A moment hierarchy for spins 1 on a cage of 20 corner-sharing triangles

All 30 sites have spin s = 1. H = Σ J Sᵢ·Sⱼ over 60 bonds:
J = 1 on the path 1–2–…–30, 1–3, 1–16, 1–17, 2–18, 2–26, 3–5, 4–27, 4–28, 5–7, 6–9, 6–15, 7–29, 8–10, 8–29, 9–15, 10–12, 11–21, 11–22, 12–14, 13–19, 13–20, 14–16, 17–19, 18–26, 20–24, 21–24, 22–30, 23–25, 23–30, 25–27, 28–30
It has 2.1×10¹⁴ states and 12 site symmetries. Enclose its ground-state energy E₀.

Bounds are rounded outwards (lower ones down, upper ones up). Gaps and percentages come from the printed bounds.

Luttinger–Tisza. The matrix J has det(x − J) = (x + 2)¹⁰(x + 1)²(x − 1)²(x − 2)⁵(x − 4)(x² − 2x − 4)(x² − 3x − 1)²(x² + x − 1)². Its lowest eigenvalue is −2 (10-fold), so J + μ ⪰ 0 for μ = 2. Then H + ½Σ μSᵢ² is a sum of squares, and E₀ ≥ −½Σ μ s(s+1) = −½(30×2×2) ≥ −60.000. With s² instead, unentangled states have ⟨H⟩ ≥ −30.000.

Or split H into solvable pieces and their symmetry images, and add up the minima. S(A) sums the spins on the sites A:
  0.5 S(1,2,3)² ≥ 0 [12 images]
  0.5 S(3,4,5)² ≥ 0 [6 images]
  0.5 S(4,27,28)² ≥ 0; likewise S(12,13,14)²
Subtract the squares' s(s+1) terms, 30×2 = 60. So E₀ ≥ −60.

Singlets on 1–3, 2–18, 4–28, 5–6, 7–29, 8–10, 9–15, 11–21, 12–14, 13–19, 16–17, 20–24, 22–30, 23–25, 26–27 give E₀ ≤ −15×2 = −30.

Matrix-product states of spin 0 keeping 10, 30, 100 and 300 multiplets (71 s) certify E₀ ≤ −39.697, −41.307, −42.023 and −42.364. From below, minimize ⟨H⟩ over moments that obey ⟨O†O⟩ ≥ 0 for O in a growing span of operators, and two commutator conditions that any ground state meets. Quadratics are Sᵢ·Sⱼ, Sᵢ×Sⱼ and the symmetric traceless tensors SᵢᵃSⱼᵇ (also with i = j). Gaps are relative to the best trial energy, −42.364:
  the identity and the 30 spins, which is Luttinger–Tisza with the best μ (47 moments, <0.1 s): E₀ ≥ −60.000, gap 42%
  + quadratics on the 60 bonds (693 moments, 0.3 s): E₀ ≥ −47.629, gap 12%
  + ⟨[H, Sᵢ·Sⱼ×Sₖ]⟩ = 0 on connected sites, where it needs no new moments (693 moments, 0.3 s): no gain at this precision
  + ⟨[O†, [H, O]]⟩ ≥ 0 on bonds (693 moments, 0.6 s): E₀ ≥ −46.868, gap 11%
So −1.5623 ≤ E₀/30 ≤ −1.4121. Entanglement gains at least −30 + 42.364 = 12.364, and the enclosure's width, 4.504, is 36% of that.

The quadratics gain 12.371 in reaching −47.629. That bound falls to −48.009 (3% of the gain lost) without Sᵢ·Sⱼ, falls to −57.647 (81% of the gain lost) without Sᵢ×Sⱼ and barely changes without the tensors.

Uncertified mean ⟨Sᵢ·Sⱼ⟩ in the last relaxation (trial state in brackets), for 84 of the 435 pairs:
  distance 1: −0.827 (−0.732) on 12 pairs like 1–2, −0.753 (−0.708) on 12 pairs like 1–3, −0.770 (−0.712) on 12 pairs like 2–3, −0.775 (−0.673) on 12 pairs like 3–4, −0.777 (−0.692) on 6 pairs like 3–5, −0.782 (−0.718) on 6 pairs like 4–27
  distance 2: 0.313 (0.192) on 12 pairs like 1–4
  distance 3: −0.119 (−0.131) on 3 pairs like 1–6
  distance 4: −0.018 (−0.053) on 6 pairs like 1–8
  distance 5: 0.018 (−0.057) on 3 pairs like 1–22
The pieces' gap of 42% arises as the trial state's unrounded correlations give 0.5 S(1,2,3)² ≈ 0.85 against 0, 0.5 S(3,4,5)² ≈ 0.96 against 0 and 0.5 S(4,27,28)² ≈ 0.85 against 0.

With ⟨H⟩ at most the trial energy, quadratics and commutators certify that in any ground state ⟨Sᵢ·Sⱼ⟩, averaged over the 12 pairs like 3–4, is in [−1.436, 0.001], which leaves its sign open. Likewise S(S+1) ≤ 78.6, so the total spin is at most 8.